Choosing moments to bound the energy of a seven-site cluster with 15 bonds in the Hubbard model

The seven sites have one orbital each, and the 15 bonds are 1–2–3–4–5–6, 1–3, 1–4, 1–5, 2–5, 2–6, 3–5, 3–6, 3–7, 4–7 and 5–7. The Hamiltonian is H = −t Σ hᵢⱼ + U Σ nᵢ↑nᵢ↓, where hᵢⱼ = Σσ (c†ᵢσ cⱼσ + h.c.) hops along a bond. Here t = 1 and U = 12, so energies are in units of t.

E₀ is the lowest energy of this finite lattice model with five electrons. Which of 11 families of constraints raise a lower bound on it most?

Bounds are rounded outwards (lower ones down, upper ones up), and in the table of candidates, shares between 1.5% and 2% are rounded down. Unless stated otherwise, gaps and percentages come from the printed numbers.

The one-electron levels are −4.5047, −1, −0.1354, 1 (twice), 1.6400 and 2, so five free electrons leave an open shell, with one in the orbital at −0.1354, at a total of −11.14. With the interaction, the best determinant found gives E₀ ≤ −5.6427, and a Lanczos vector of spin 1/2 over 735 determinants gives E₀ ≤ −7.0997. Their difference, 1.4570, serves as the correlation energy.

A ground state chosen with total Sᶻ = ½ makes the matrix ⟨A†B⟩ positive semidefinite for A, B in any list of operators, and has ⟨A†(Σnᵢ − 5)⟩ = ⟨A†(Sᶻ − ½)⟩ = 0, so the least ⟨H⟩ under these conditions is a lower bound. The first list has 1, cᵢσ, nᵢ, nᵢ↑nᵢ↓, cᵢ↑cᵢ↓, the spins Sᵢ and their adjoints. Operators that lead to an impossible sector are set to annihilate the state. Averaging over the four permutations of the sites that preserve H leaves 133 unknown moments, and the bound is −11.1447, which up to rounding is no better than dropping the interaction. No state has the optimal moments found. They make site 6 empty, single and double with probabilities p₀ = 0.119, p₁ = 0.881 and p₂ = 0.000, for which Cauchy–Schwarz limits √(⟨h₂₆⟩² + ⟨h₃₆⟩² + ⟨h₅₆⟩²) to √(8p₁)(√p₀ + √p₂) = 0.92, yet they have √(1.264² + 0.647² + 0.647²) = 1.56.

At site 6 the equations of motion are
  [c₆↑, H] = −c₂↑ − c₃↑ − c₅↑ + 12n₆↓c₆↑,
  [n₆↓c₆↑, H] = 12n₆↓c₆↑ − (n₆↓c₂↑ − S⁻₆c₂↓ + c†₂↓c₆↑c₆↓) − (n₆↓c₃↑ − S⁻₆c₃↓ + c†₃↓c₆↑c₆↓) − (n₆↓c₅↑ − S⁻₆c₅↓ + c†₅↓c₆↑c₆↓).
They suggest some of these 11 candidates, each taken together with adjoints, spin-rotated images and i ↔ j:
- Hubbard operators: nᵢ↓cᵢ↑ on the 7 sites
- bond hops: c†ᵢσ cⱼσ′ on the 15 bonds
- bond pairs: cᵢσ cⱼσ′ on the 15 bonds
- spin-dressed electrons: Sᶻᵢcⱼ↑ + S⁻ᵢcⱼ↓ on the 15 bonds
- pair-dressed holes: c†ⱼ↓cᵢ↑cᵢ↓ on the 15 bonds
- spin-3/2 operators: S⁺ᵢcⱼ↓ on the 15 bonds
- spin twists: Sᵢ×Sⱼ on the 15 bonds
- distant spin dressings: Sᶻᵢcₖ↑ + S⁻ᵢcₖ↓ on the 6 pairs i, k two bonds apart
- distant pair dressings: c†ₖ↓cᵢ↑cᵢ↓ on the 6 pairs i, k two bonds apart
- two-site density matrices: ρ ⪰ 0 on the 15 bonds
- three-site density matrices: ρ ⪰ 0 on the 28 connected triples

Each round tries every candidate left. The table gives the share of the remaining gap that it closes, and the best is kept. A row ends when its family is kept. We stop after six rounds. Figures for sets whose bounds aren't printed use unrounded values.

candidate | round 1 | round 2 | round 3 | round 4 | round 5 | round 6
Hubbard operators | 75%
bond hops | 65% | 32% | 10% | 8% | 7% | 7%
bond pairs | 37% | 17% | 0.5% | 0% | 1.7% | 1.5%
spin-dressed electrons | 0% | 69%
pair-dressed holes | 40% | 12% | 18% | 24% | 29%
spin-3/2 operators | 0% | 6% | 27% | 28% | 21% | 22%
spin twists | 0% | 0% | 2% | 0.1% | 0% | 0%
distant spin dressings | 0% | 52% | 45%
distant pair dressings | 7% | 11% | 5% | 6% | 13% | 17%
two-site density matrices | 34% | 25% | 6% | 2% | 0% | 0%
three-site density matrices | 53% | 53% | 36% | 28%

round | added | moments | largest block | seconds for the kept set | E₀ ≥ | gap/correlation energy
1 | Hubbard operators | 187 | 11 | 0.09 | −8.1218 | 70%
2 | spin-dressed electrons | 589 | 19 | 0.8 | −7.4204 | 22%
3 | distant spin dressings | 901 | 25 | 1.4 | −7.2755 | 12%
4 | three-site density matrices | 1975 | 25 | 7.7 | −7.2255 | 8.6%
5 | pair-dressed holes | 2389 | 36 | 11 | −7.1894 | 6.2%
6 | spin-3/2 operators | 2854 | 47 | 55 | −7.1697 | 4.8%

The spin-dressed electrons work together with the Hubbard operators: they raise the bound by under 0.001 in round 1, but by 0.7014 in round 2. Once the Hubbard operators are in, the gain from bond hops falls from 2.618 to 0.329. Leaving one family out of the final set multiplies its gap by 8.9 (Hubbard operators), 3.0 (spin-dressed electrons), 1.80 (distant spin dressings), 1.46 (three-site density matrices), 1.43 (pair-dressed holes) and 1.28 (spin-3/2 operators).

Here are some uncertified moments of the optima found, beside the symmetry-averaged trial state's. Spin correlations are left out where the energy needn't fix them yet.

moment | round 1 | round 2 | round 6 | trial state
⟨n₁⟩ | 0.760 | 0.808 | 0.833 | 0.850
⟨n₂⟩ | 0.700 | 0.749 | 0.754 | 0.754
⟨n₃⟩ | 0.620 | 0.530 | 0.520 | 0.510
⟨n₆⟩ | 0.800 | 0.818 | 0.809 | 0.811
⟨n₁↑n₁↓⟩ | 0.009 | 0.015 | 0.015 | 0.015
⟨n₂↑n₂↓⟩ | 0.012 | 0.016 | 0.018 | 0.018
⟨n₃↑n₃↓⟩ | 0.018 | 0.014 | 0.014 | 0.015
⟨n₆↑n₆↓⟩ | 0.011 | 0.014 | 0.015 | 0.015
⟨h₁₂⟩ | 0.719 | 0.549 | 0.441 | 0.377
⟨h₁₃⟩ | 0.480 | 0.452 | 0.437 | 0.440
⟨h₂₃⟩ | 0.596 | 0.563 | 0.570 | 0.581
⟨h₂₆⟩ | 0.676 | 0.678 | 0.714 | 0.740
⟨h₃₅⟩ | 0.595 | 0.847 | 0.859 | 0.875
⟨S₁·S₂⟩ | – | −0.158 | −0.124 | −0.123
⟨S₁·S₃⟩ | – | −0.058 | −0.046 | −0.046
⟨S₂·S₃⟩ | – | −0.063 | −0.053 | −0.049
⟨S₂·S₆⟩ | – | −0.256 | −0.297 | −0.324

The mean occupations per one-electron orbital, each rounded on its own, are:

level | round 1 | round 2 | round 6 | trial state
−4.5047 | 1.880 | 1.753 | 1.747 | 1.745
−1.0000 | 1.340 | 1.447 | 1.464 | 1.478
−0.1354 | 1.054 | 1.110 | 1.006 | 0.971
1.0000 | 0.360 | 0.249 | 0.250 | 0.246
1.6400 | 0.001 | 0.116 | 0.167 | 0.191
2.0000 | 0.004 | 0.076 | 0.115 | 0.123

With the multipliers checked in interval arithmetic, the families kept give −7.1697 ≤ E₀ ≤ −7.0997. For other values of U, here is the bracket with the first list and Hubbard operators, and the share of it that one more family closes.

U | −8 | −2 | 1 | 2 | 4 | 8 | 16
E₀ ≤ | −22.023 | −13.154 | −10.361 | −9.717 | −8.766 | −7.678 | −6.746
E₀ ≥ | −23.360 | −13.455 | −10.429 | −9.933 | −9.291 | −8.565 | −7.810
bond hops | 18% | 35% | 38% | 34% | 32% | 33% | 31%
bond pairs | 0% | 0% | 5% | 6% | 11% | 16% | 16%
spin-dressed electrons | 12% | 26% | 56% | 61% | 66% | 69% | 68%
pair-dressed holes | 27% | 30% | 21% | 17% | 14% | 12% | 11%
spin-3/2 operators | 9% | 5% | 7% | 7% | 5% | 5% | 6%
spin twists | 0% | 0% | 0% | 0% | 0% | 0% | 0%
distant spin dressings | 10% | 27% | 48% | 49% | 48% | 50% | 52%
distant pair dressings | 15% | 29% | 23% | 19% | 14% | 12% | 10%
two-site density matrices | 11% | 7% | 2% | 4% | 11% | 21% | 27%
three-site density matrices | 53% | 58% | 51% | 50% | 49% | 50% | 54%